Freezing one spin at a time: a lower bound for a 12-site piece of the triangular lattice in the attractive Hubbard model

The sites, with one orbital each, lie on a triangular grid:

   1           2
 3   4   5   6   7
   8       9
    10  11
      12

The 17 nearest-neighbour bonds are 3–4–5–6–7, 10–11–12, 1–3, 1–4, 2–6, 2–7, 3–8, 4–8, 5–9, 6–9, 8–10, 9–11 and 10–12. The Hamiltonian is H = −t Σ hᵢⱼ + U Σ nᵢ↑nᵢ↓, where hᵢⱼ = Σσ (c†ᵢσ cⱼσ + h.c.) hops along a bond. Here t = −1 and U = −2, so energies are in units of |t|.

We bound E₀, the lowest energy of this finite lattice model with 10 electrons, from below using only 12×12 matrices.

Bounds are rounded outwards (lower ones down, upper ones up), unless marked “about”. Gaps and percentages come from the printed numbers.

The one-electron levels are −2.124, −1.794, −1.578, −1 (three times), −0.350, 0.196, 1.103, 2.094, 2.449 and 3.004, so 10 free electrons leave an open shell, with four in the three orbitals at −1. Minimizing the one-body part and the interaction separately gives about −24.99. From above, the best determinant found gives −20.065 and a Lanczos vector of spin 0 over 627,264 determinants gives E₀ ≤ −20.600, a correlation energy of 0.535.

Every multiplet has a state with five electrons of each spin. Write H = H↑ + H↓, where H↑ has the up spins' one-body terms and half of the interaction. The down electrons don't move in H↑ (a Falicov–Kimball model), so its minimum is found by freezing them on five sites, lowering those by 1, and filling the lowest five levels. H↓ has the same minimum. There are 792 patterns, in 582 symmetry classes, and all were bounded in interval arithmetic in 0.01 s. These are the lowest eight and the highest two. A bond is cut if just one of its ends holds a frozen electron.

frozen on | equivalent patterns | bonds cut | moving electrons there | energy ≥
{3, 4, 6, 10, 11} | 1 | 13 | 3.49 | −10.6754
{3, 4, 6, 9, 10} | 1 | 13 | 3.46 | −10.5918
{2, 4, 6, 7, 11} | 1 | 9 | 3.25 | −10.5776
{3, 4, 6, 10, 12} | 1 | 12 | 3.38 | −10.5764
{3, 4, 6, 11, 12} | 1 | 12 | 3.42 | −10.5693
{2, 3, 4, 6, 11} | 2 | 12 | 3.41 | −10.5355
{3, 6, 10, 11, 12} | 1 | 9 | 3.27 | −10.5185
{1, 3, 4, 6, 10} | 1 | 10 | 3.24 | −10.5154
{1, 5, 8, 9, 10} | 1 | 10 | not unique | −9.9375
{4, 5, 8, 9, 11} | 1 | 8 | not unique | −9.9035

With {3, 4, 6, 10, 11} frozen, the filled levels are −2.690, −2.491, −2.153, −1.776 and −1.565, and the next is −1.000. No pattern cuts more than its 13 bonds. Before rounding, the filled levels add up to the table's first energy, so E₀ ≥ 2×(−10.6754) = −21.3508. That closes 83% of the distance from −24.99 to the upper bound and leaves 140% of the correlation energy.

Nothing yet makes the frozen and the moving electrons share one density, as the two spins do at Sᶻ = 0 in any multiplet. Adding Σ wᵢ(nᵢ↑ − nᵢ↓) to H↑ and subtracting it from H↓ leaves H unchanged, and keeps the halves mirror images. A moving electron now pays wᵢ and a frozen one −wᵢ. The table gives mean densities per spin and site for the pattern above, each rounded on its own, and tuned values of w, with w₁ = 0.

equivalent sites | frozen | moving | trial state | w
1 | 0 | 0.28 | 0.34 | 0
2, 7 | 0 | 0.07 | 0.16 | −0.18
3 | 1 | 0.74 | 0.62 | −0.16
4 | 1 | 0.67 | 0.59 | −0.23
5 | 0 | 0.24 | 0.31 | −0.05
6 | 1 | 0.73 | 0.65 | −0.26
8 | 0 | 0.28 | 0.32 | 0
9 | 0 | 0.26 | 0.34 | −0.07
10 | 1 | 0.70 | 0.59 | −0.2
11 | 1 | 0.65 | 0.52 | −0.19
12 | 0 | 0.32 | 0.38 | −0.06

lowest patterns now | bonds cut | filled levels' sum ≥ | Σw over the pattern | energy ≥
{2, 4, 6, 8, 11} | 12 | −11.3058 | −0.86 | −10.4458
{1, 2, 5, 9, 10} | 11 | −10.9450 | −0.5 | −10.4450
{3, 4, 6, 9, 10} | 13 | −11.3638 | −0.92 | −10.4438
{2, 5, 8, 9, 12} | 11 | −10.8034 | −0.36 | −10.4434
{2, 5, 7, 8, 11} | 11 | −11.0432 | −0.6 | −10.4432
{3, 4, 6, 10, 11} | 13 | −11.4831 | −1.04 | −10.4431

So E₀ ≥ 2×(−10.4458) = −20.8916, and the gap shrinks by 61%, to 55% of the correlation energy. For other U and electron numbers N the same steps give:

U | N | a lowest pattern at w = 0 | bonds cut | E₀ ≥ | with tuned w | E₀ ≤ (determinant)
−4 | 10 | {3, 4, 6, 10, 11} | 13 | −28.790 | −28.126 | −26.351
0.5 | 10 | {2, 5, 7, 8, 9} | 9 | −14.374 | −14.254 | −14.021
2 | 10 | {2, 5, 7, 8, 9} | 9 | −12.962 | −12.487 | −11.232
4 | 10 | {2, 5, 7, 8, 9} | 9 | −11.773 | −11.110 | −8.598
8 | 10 | {1, 2, 5, 7, 9} | 8 | −10.555 | −9.975 | −6.456
16 | 10 | {2, 7, 10, 11, 12} | 4 | −10.006 | −9.269 | −5.756
−2 | 4 | {4, 6} | 8 | −9.611 | −9.389 | −8.955
−2 | 6 | {6, 8, 9} | 8 | −13.881 | −13.655 | −13.013
−2 | 8 | {3, 4, 6, 11} | 12 | −17.746 | −17.434 | −16.553
−2 | 12 | {2, 3, 4, 6, 10, 11} | 13 | −24.676 | −24.163 | −23.403
−2 | 14 | {2, 3, 4, 6, 9, 10, 12} | 13 | −27.244 | −26.862 | −26.129
−2 | 16 | {1, 2, 3, 5, 6, 8, 11, 12} | 12 | −28.921 | −28.685 | −28.084